Quantum Max Cut on a polyhedron of 4 triangles and 6 quadrilaterals

On 10 qubits, hᵢⱼ = (1 − SWAPᵢⱼ)/2 projects on a singlet. Bound the top eigenvalue λ of Σ hᵢⱼ over the 18 edges 1–2, 1–7, 1–10, 2–3, 2–10, 3–4, 3–6, 3–7, 4–5, 4–10, 5–6, 5–10, 6–7, 6–9, 7–8, 8–9, 8–10, 9–10.

Bounds are rounded outwards (lower ones down, upper ones up). Percentages come from the printed bounds, and the share of λ that the matching achieves is rounded down.

Any state's score bounds λ from below. A maximum cut, {1,3,6,8,10} | {2,4,5,7,9}, misses 1–10, 3–6, 4–5, 8–10, and scores 14/2 as a product state. Singlets on the matching 1–10, 2–3, 4–5, 6–9, 7–8 leave 1/4 on the other edges, and score 5 + 13/4 = 8.25.

From above, a star of d edges has Σh ≤ (d+1)/2, so the positive parts of 2⟨h⟩ − 1 form a fractional matching. Its dual, yᵢ + yⱼ ≥ 1 with y = 1/2 on every vertex, gives λ ≤ (18 + 5)/2 = 11.5.

Squares of Hermitian operators are nonnegative, and expand by h² = h and {hᵢⱼ, hᵢₖ} = (hᵢⱼ + hᵢₖ − hⱼₖ)/2. Images are under the 6 symmetries generated by (1 2)(3 7)(4 8)(5 9) and (1 4 9)(2 5 8)(3 6 7).
  (9 − 5(h₁,₇ + h₇,₈) − 2(h₃,₇ + h₆,₇))² = 81 − 42.5(h₁,₇ + h₇,₈) − 20(h₃,₇ + h₆,₇) − 5(h₁,₃ + h₁,₆ + h₃,₈ + h₆,₈) − 12.5h₁,₈ − 2h₃,₆, weight 1, 3 images
  (3 − 2(h₁,₂ + h₁,₁₀ + h₂,₁₀))² = 9 − 6(h₁,₂ + h₁,₁₀ + h₂,₁₀), weight 7, 3 images
The weighted sum is ≥ 0, with constant 3×81 + 3×7×9 = 432. Dropping non-edges, each coefficient of −h should reach 42:
  1–2, 4–5, 8–9: 7×6 = 42
  1–7, 2–3, 3–4, 5–6, 6–9, 7–8: 42.5
  1–10, 2–10, 4–10, 5–10, 8–10, 9–10: 7×6 = 42
  3–6, 3–7, 6–7: 2 + 2×20 = 42
So λ ≤ 432/42 < 10.2858.

Diagonalization certifies 9.46384 ≤ λ ≤ 9.46385. Measured from the lower end, the stars are 22% off and these squares 8.7%. At level k of a hierarchy, a semidefinite program finds the best sum of squares of degree-k polynomials in Paulis or swaps:
  Pauli level 1 (10 moments): λ ≤ 12.8693, 36% off
  swap level 1 (126 moments): λ ≤ 9.8106, 3.7% off
  Pauli level 2 (126 moments, 0.1 s): λ ≤ 9.6232, 1.7% off
  swap level 1 plus products of two edges (537 moments, 1 s): λ ≤ 9.46385, <0.001% off

Uncertified ⟨h⟩ at swap level 1 (in brackets, one of several top eigenstates, symmetrized), for one edge of each symmetry class: 0.61 (0.59) on 1–2, 0.68 (0.68) on 1–7, 0.43 (0.40) on 1–10, 0.43 (0.41) on 3–6.

Total spin 5 scores 0. For each lower total spin S, the top eigenvalue, and its bound from swap level 1 with ⟨hS²⟩ = S(S+1)⟨h⟩ imposed:
  S = 4, irrep [9,1], dimension 10 − 1 = 9: x/2 ≈ 3.618, where x² − 10x + 20 = 0; bound 3.619
  S = 3, irrep [8,2], dimension 45 − 10 = 35: 6.312; bound 6.452
  S = 2, irrep [7,3], dimension 120 − 45 = 75: 7.982; bound 8.360
  S = 1, irrep [6,4], dimension 210 − 120 = 90: 9.174; bound 9.510
  S = 0, irrep [5,5], dimension 252 − 210 = 42: 9.464; bound 9.770
Only S = 0 and 1 have bounds reaching λ.

By the printed squares alone, the matching achieves 8.25/10.2858 ≥ 80.2% of λ.